Temple and Schur bounds for Cr₄ as a three-armed star

All 4 sites are Cr³⁺ (s = 3/2). H = Σ J Sᵢ·Sⱼ over 3 bonds (model values, cm⁻¹):
J = 4 on 1–2, 1–4
J = 3 on 1–3
Bound E(S), the lowest energy of total spin S, and find the ground state's spin.

Bounds are rounded outwards (lower ones down, upper ones up), and the terms of Schur's sum are rounded up. Errors and differences come from the printed numbers.

With S(…) summing spins, H is H₀ = 4 S₁·S(2,3,4) plus V = −S₁·S₃. If S(2,4) and S(2,3,4) have spins a and b, H₀ has Kambe's levels ε = −2 b(b+1) + 2 S(S+1) − 7.5. Also −S₁·S₃ ≥ −(3/2)×(3/2) = −2.25.

By Weyl, a sector's nth level is at least its nth ε − 2.25; ρ is this bound for n = 2. Its first Kambe state has ⟨H⟩ = η ≥ E, where each bond of V adds J × projection factors × the dot product of the groups it joins. V's squared elements w to other states follow from 6j symbols, and only nonzero ones are listed. Temple gives E ≥ η − Σw/(ρ − η) if η < ρ. The Schur complement gives E ≥ L if L < ρ and Σ w/(ε − 2.25 − L) ≤ η − L.

S = 3, 10 multiplets: (a, b) = (3, 9/2) at ε = −33, (2, 7/2) at −15, (3, 7/2) at −15, (1, 5/2) at −1, …
  η = −33 − 1×(1/3)×(−33/4) = −30.25, and ρ = −17.25.
  To (3, 7/2) at −15: w = 5/4 = 1.25
  Temple: E ≥ −30.25 − 1.25/13 ≥ −30.3462.
  Schur: L = −30.3455 works, as 1.25/13.0955 ≤ 0.09546 ≤ 0.0955.

S = 2, 11 multiplets: (a, b) = (2, 7/2) at ε = −27, (3, 7/2) at −27, (1, 5/2) at −13, (2, 5/2) at −13, …
  η = −27 − 1×(3/7)×(−27/4) = −675/28, between −24.10715 and −24.10714. The lowest ε is degenerate, so Weyl's E ≥ −29.25 stands.

Diagonalization certifies −30.327627 ≤ E(3) ≤ −30.327626. Errors from that upper end, relative to η − E ≈ −30.25 + 30.327626 = 0.077626, with Schur and Ritz keeping the lowest Kambe states exactly:
  Weyl: ≥ −35.25 (6341%)
  Temple: ≥ −30.3462 (24%)
  1 state: ≥ −30.3455 (23%), ≤ −30.25 (100%)
  3 states: ≥ −30.327672 (0.059%), ≤ −30.32706 (0.73%)
  6 states: ≥ −30.327627 (<0.01%), ≤ −30.327624 (<0.01%)

For other spins Weyl gives E(1) ≥ −23.25 from (1, 5/2), E(4) ≥ −19.25 from (3, 9/2), E(0) ≥ −17.25 from (0, 3/2), and no less for the rest. So S = 3 is lowest, by between −29.25 + 30.327626 = 1.077626 and −24.10714 + 30.327627 = 6.220487 cm⁻¹.